A sum of squares for a Heisenberg magnet on a square pyramid

Site i has spin sᵢ and spin vector Sᵢ (ħ = 1). Enclose the lowest eigenvalue E₀ of
  (a) H = 5S₁·S₂ + 5S₁·S₄ + S₁·S₅ + 5S₂·S₃ + S₂·S₅ + 5S₃·S₄ + S₃·S₅ + S₄·S₅, with all spins 1/2
  (b) H = 3S₁·S₂ + 3S₁·S₄ + S₁·S₅ + 3S₂·S₃ + S₂·S₅ + 3S₃·S₄ + S₃·S₅ + S₄·S₅, with all spins 1/2

Bounds are rounded outwards (lower ones down, upper ones up). Percentages come from the rounded numbers as printed.

(a) The aim is to write the energy as a constant plus squares A†A, whose means cannot be negative. Write [i j] for 4Sᵢ·Sⱼ. For spins ½, [i j]² = 3 − 2[i j] and [i j][j k] + [j k][i j] = 2[i k]. H is unchanged by the site permutations (1 2 3 4) and (1 3). Average the ground state over the group that these generate, and write ≃ between operators that then have equal means. Let K = 4H ≃ 20[1 2] + 4[1 5], and take
  A₁ = 18 + 5[1 2] + 5[2 3] + [2 5]
    A₁² = 477 + 130[1 2] + 130[2 3] + 34[2 5] + 50[1 3] + 10[1 5] + 10[3 5] ≃ 477 + 260[1 2] + 54[1 5] + 50[1 3]
Let W = 3A₁², and compare it with the energy term by term:
operator | coefficient in W | in 40K
[1 2] | 3·260 = 780 | 800
[1 5] | 3·54 = 162 | 160
[1 3] | 3·50 = 150 | 0
1 | 3·477 = 1431 | 0
So 40K ≃ W − 1431 + 20[1 2] − 2[1 5] − 150[1 3]. As ⟨W⟩ ≥ 0 and each bracket is −3 or 1, 4E₀ ≥ (−1431 − 60 − 2 − 150)/40 = −41.075.

For an upper bound, take the state with
  S₂ + S₄ (spin 1) and S₁ + S₃ (spin 1) coupled to spin 0, with scalar product −2
  S₅ᶻ = 1/2
In a group of sites at its largest spin p, Sᵢ acts as sᵢ/p times the group's spin, and an inner bond gives sᵢsⱼ. A bond between separate factors of the state gives ⟨Sᵢᶻ⟩⟨Sⱼᶻ⟩. This gives ⟨H⟩ = 5·(−1/2) + 5·(−1/2) + 5·(−1/2) + 5·(−1/2) = −10.

Hence −10.2688 ≤ E₀ ≤ −10, a gap of 2.7% of the trial energy's depth below the spectrum's mean (at 0). Numerically (uncertified) E₀ ≈ −10.0000, so the lower bound has all of the slack.

(b) Average as before. Let K = 4H ≃ 12[1 2] + 4[1 5], and take
  A₁ = 11 + 3[1 4] + 3[3 4] + [4 5]
    A₁² = 178 + 48[1 4] + 48[3 4] + 20[4 5] + 18[1 3] + 6[1 5] + 6[3 5] ≃ 178 + 96[1 2] + 32[1 5] + 18[1 3]
Let W = A₁²:
operator | in W | in 8K
[1 2] | 96 | 96
[1 5] | 32 | 32
[1 3] | 18 | 0
1 | 178 | 0
So 8K ≃ W − 178 − 18[1 3]. Thus 4E₀ ≥ (−178 − 18)/8 = −49/2 = −24.5.

For an upper bound, take the state with
  S₂ + S₄ (spin 1) and S₁ + S₃ (spin 1) coupled to spin 0, with scalar product −2
  S₅ᶻ = 1/2
This gives ⟨H⟩ = 3·(−1/2) + 3·(−1/2) + 3·(−1/2) + 3·(−1/2) = −6.

Hence −6.125 ≤ E₀ ≤ −6, a gap of 2.1% of the trial energy's depth below the spectrum's mean (at 0). Numerically E₀ ≈ −6.0000, so the lower bound has all of the slack.